Three lower bounds compared for a sech-type well on the line

A particle on the line has H = −d²/dx² + V with V = −20 sech⁴x + 16 sech⁶x (ħ²/2m = 1). E₀ is its lowest energy. Bound E₀ by a solvable potential, by a factorization and by Temple's inequality.

Bounds are rounded outwards (lower ones down, upper ones up). Gaps, percentages and ratios of misses come from the rounded numbers as printed.

The ground state has no node, so work among even states. Put y = sech²x ∈ (0, 1], so that y′ = −2y tanh x, tanh²x = 1 − y and V = 16y³ − 20y².

The Pöschl–Teller potential V₀ = −2y has levels eₙ = −(1 − 2n)² for n < 1/2, and a continuum from 0. Since
  V − V₀ + 49/16 = 49/16 + 2y − 20y² + 16y³ = 16y(y − 3/4)² + 4(y − 7/8)² ≥ 0
min–max gives E₀ ≥ −1 − 49/16 = −65/16.

For real W(x), integrating ‖ψ′ + Wψ‖² by parts gives H = A†A + U, with A = d/dx + W and U = V + W′ − W². As A†A ≥ 0, E₀ ≥ inf U, and a number lies under U if the difference can be written with no negative term. With W = (a + by²) tanh x, U = −a² + (a² + a)y − (2ab + 4b + 20)y² + (2ab + 5b + 16)y³ − b²y⁴ + b²y⁵, and inf U is largest near a = 1.85 and b = −1.09. For W = (11/6 − y²) tanh x,
  W′ = 11y/6 + 4y² − 5y³ and W² = 121/36 − 121y/36 − 11y²/3 + 11y³/3 + y⁴ − y⁵
  U = −121/36 + 187y/36 − 37y²/3 + 22y³/3 − y⁴ + y⁵
  U + 1981/576 = (y − 5/6)²(9/80 + 31y/4 + 2y²/3 + y³) + 17y²/2160 ≥ 0
so E₀ ≥ −1981/576 > −3.440.

Let E₁ be the bottom of the rest of the spectrum in this sector. The Pöschl–Teller potential V₀ = −6y has levels eₙ = −(2 − 2n)² for n < 1, and a continuum from 0. Since
  V − V₀ + 1/4 = 1/4 + 6y − 20y² + 16y³ = 16y(y − 5/8)² + (1/4)(1 − y) ≥ 0
min–max gives E₁ ≥ −1/4. If E₁ ≥ ρ, then (H − E₀)(H − ρ) ≥ 0, so a state of mean energy η < ρ and variance σ² gives Temple's bounds η − σ²/(ρ − η) ≤ E₀ ≤ η.

For ψ = φ = (sech x)^(3/2), (H + 9/4)ψ = (15y/4 − 20y² + 16y³)φ. Averaging over the normalized φ², ⟨yⁿ⁺¹⟩/⟨yⁿ⟩ = (2n + 3)/(2(n + 2)), so ⟨y⟩ = 3/4, ⟨y²⟩ = 5/8, ⟨y³⟩ = 35/64, ⟨y⁴⟩ = 63/128, ⟨y⁵⟩ = 231/512 and ⟨y⁶⟩ = 429/1024. Then
  (ψ, (H + 9/4)ψ) = ⟨15y/4 − 20y² + 16y³⟩ = 45/16 − 25/2 + 35/4 = −15/16
  ‖(H + 9/4)ψ‖² = ⟨225y²/16 − 150y³ + 520y⁴ − 640y⁵ + 256y⁶⟩ = 1125/128 − 2625/32 + 4095/16 − 1155/4 + 429/4 = 153/128
so η = −9/4 − 15/16 = −51/16 and σ² = 153/128 − (15/16)² = 81/256. Thus E₀ ≥ −51/16 − (81/256)/(−1/4 + 51/16) = −1239/376 > −3.296.

So −3.296 ≤ E₀ ≤ −3.187, a gap of 7.7% of the zero-point energy (1.42). Numerically (uncertified) E₀ ≈ −3.2121. On the same scale the lower bounds −4.063, −3.440 and −3.296 miss it by 60%, 16% and 5.9%, and the upper by 1.8%. Here Temple's inequality comes 0.2279/0.0839 ≈ 2.7 times closer than the factorization.